Is there a gap in a weighted Fredkin chain?

Each site of an infinite chain has the states |u⟩, |d⟩, and H = Σhᵢ, where hᵢ acts on 3 consecutive sites as P₁ + 2P₂, with orthogonal projectors on
P₁: |udu⟩ − 2|uud⟩
P₂: 2|dud⟩ − |udd⟩
Bound Δ, the infimum of the positive spectrum over all finite defects and domain walls between zero-energy states.

All bounds are rounded outwards (lower ones down, upper ones up). The percentage width comes from the printed bounds.

The moves conserve the count N(d). Up to period 3, the repeating patterns on which no term acts are u and d.

Upper bounds. H maps a finite defect in such patterns only to other shapes and positions of it, and any positive level among these is at least Δ (z is the Bloch phase per step, tried at ±1). A search of hundreds of defects for low levels gave these examples:
- …ddd u ddd… only hops, in steps of 1. On it 5H = 10 − 4z − 4z⁻¹. At z = 1 this is 2/5.
- …uuu d uuu… only hops, in steps of 1. On it 5H = 5 − 2z − 2z⁻¹. At z = 1 this is 1/5.

On 4 sites, h₁+h₂ splits the strings on which it acts into connected classes:
uuud uudu uduu: [[4,−2,0], [−2,5,−2], [0,−2,1]]/5, eigenvalues 0, 3/5, 7/5
uudd udud: [[6,−6], [−6,9]]/5, characteristic polynomial 25x² − 75x + 18, eigenvalues (15 − 3√17)/10, (15 + 3√17)/10
uddu duud dudu: [[2,0,−4], [0,4,−2], [−4,−2,9]]/5, characteristic polynomial x(25x² − 75x + 42), eigenvalues 0, (15 − √57)/10, (15 + √57)/10
uddd dudd ddud: [[2,−4,0], [−4,10,−4], [0,−4,8]]/5, eigenvalues 0, 6/5, 14/5

On 5 sites, h₁+h₂+h₃ has these classes:
uuuud uuudu uuduu uduuu: [[4,−2,0,0], [−2,5,−2,0], [0,−2,5,−2], [0,0,−2,1]]/5, characteristic polynomial x(x − 1)(25x² − 50x + 17), eigenvalues 0, (5 − 2√2)/5, 1, (5 + 2√2)/5
uuudd uudud uuddu uduud ududu: [[6,−6,0,0,0], [−6,13,0,−2,0], [0,0,6,0,−6], [0,−2,0,5,−2], [0,0,−6,−2,10]]/5, characteristic polynomial 3125x⁵ − 25000x⁴ + 67125x³ − 69750x² + 27720x − 3456, eigenvalues 0.234, 0.465, 1.04, 2.91, …
uuddd ududd uddud duudd dudud: [[6,−6,0,0,0], [−6,11,−4,0,0], [0,−4,10,0,−4], [0,0,0,6,−6], [0,0,−4,−6,17]]/5, eigenvalues 0.238, 0.618, 1.68, 3.23, …
udduu duuud duudu duduu: [[2,0,0,−4], [0,4,−2,0], [0,−2,5,−2], [−4,0,−2,9]]/5, characteristic polynomial x(25x³ − 100x² + 113x − 34), eigenvalues 0, 0.481, 1.24, 2.28
udddu duddu dduud ddudu: [[2,−4,0,0], [−4,10,0,−4], [0,0,4,−2], [0,−4,−2,9]]/5, characteristic polynomial x(25x³ − 125x² + 176x − 68), eigenvalues 0, 0.640, 1.47, 2.89
udddd duddd ddudd dddud: [[2,−4,0,0], [−4,10,−4,0], [0,−4,10,−4], [0,0,−4,8]]/5, characteristic polynomial x(x − 2)(25x² − 100x + 68), eigenvalues 0, (10 − 4√2)/5, 2, (10 + 4√2)/5

A short certificate, checked exactly, is M = 0.12{h₁,h₂} + 0.4{h₂,h₃} + 0.48{h₃,h₄} + 0.25{h₁,h₃} + 0.75{h₂,h₄} + {h₁,h₄} + ΣᵢΣ_P aᵢ(P) g(P) Pᵢ ≥ 0, where h = Σg(P) P:
projector | g | a₁, a₂, a₃, a₄ | g − Σa
P₁ | 1 | 0.05, 0.2, 0.4, 0.16 | 0.19
P₂ | 2 | 0.2, 0.55, 0.73, 0.33 | 0.19
The anticommutators have total weight 1 at each distance up to 3, as in H², and farther terms commute and have products ≥ 0. So the translates of M add up to at most H² − 0.19H, and Δ ≥ 0.19.

Lower bounds. Let εₘ be the least nonzero level of m consecutive terms with open ends. Terms more than 2 apart commute, so their products are ≥ 0, and ‖h‖ ≤ 2. Squaring the block and adding its translates, as Knabe did, then gives Δ ≥ (mεₘ − 2² × 2)/(m − 2), which no length below makes positive. More flexibly, a semidefinite program makes Σᵢⱼhᵢhⱼ/(m − |i − j|) − γΣhᵢ/m + Y⊗1 − 1⊗Y ≥ 0 on the block, where Y acts on the excited states of m − 1 terms, within each class of strings that they connect. Over all translates Y cancels and only distant products are missing, so H² ≥ γH and Δ ≥ γ.
m | largest matrix | εₘ ≥ | in the class of | unknowns in Y | γ | seconds
3 | 5 | 0.2342 | uuudd | 12 | fails (≈ −0.057) | 0.01
4 | 9 | 0.2200 | uuuudd | 54 | 0.199999 | 0.04
5 | 14 | 0.2121 | uuuuudd | – | not run | <0.01
6 | 28 | 0.2075 | uuuuuudd | – | not run | 0.01
7 | 48 | 0.2045 | uuuuuuudd | – | not run | 0.02
8 | 90 | 0.2025 | uuuuuuuudd | – | not run | 0.05
9 | 165 | 0.2011 | uuuuuuuuudd | – | not run | 0.1

What mattered at m = 4. Each version of that inequality is limited by a worst block state (uncertified), whose products at distance 0, 1, … add up to about the best γ, in units of its energy. With Y = 0 it has 64, 33, 3, <1% of its energy on successive terms, whereas Y forces equal shares.
version | % of its energy in the leading parts of h | products by distance | γ
Y = 0 | P₁: 61, P₂: 39 | 1.388, −1.353, −0.183, 0.002 | none
no products beyond distance 2 | P₂: 51, P₁: 49 | 1.5123, −0.7928, −0.6584 | 0.0611
full | P₁: 100 | 1.000, −0.800, ≈0, ≈0 | 0.199999

So 0.199999 ≤ Δ ≤ 1/5, a width of under 0.001% of the upper bound.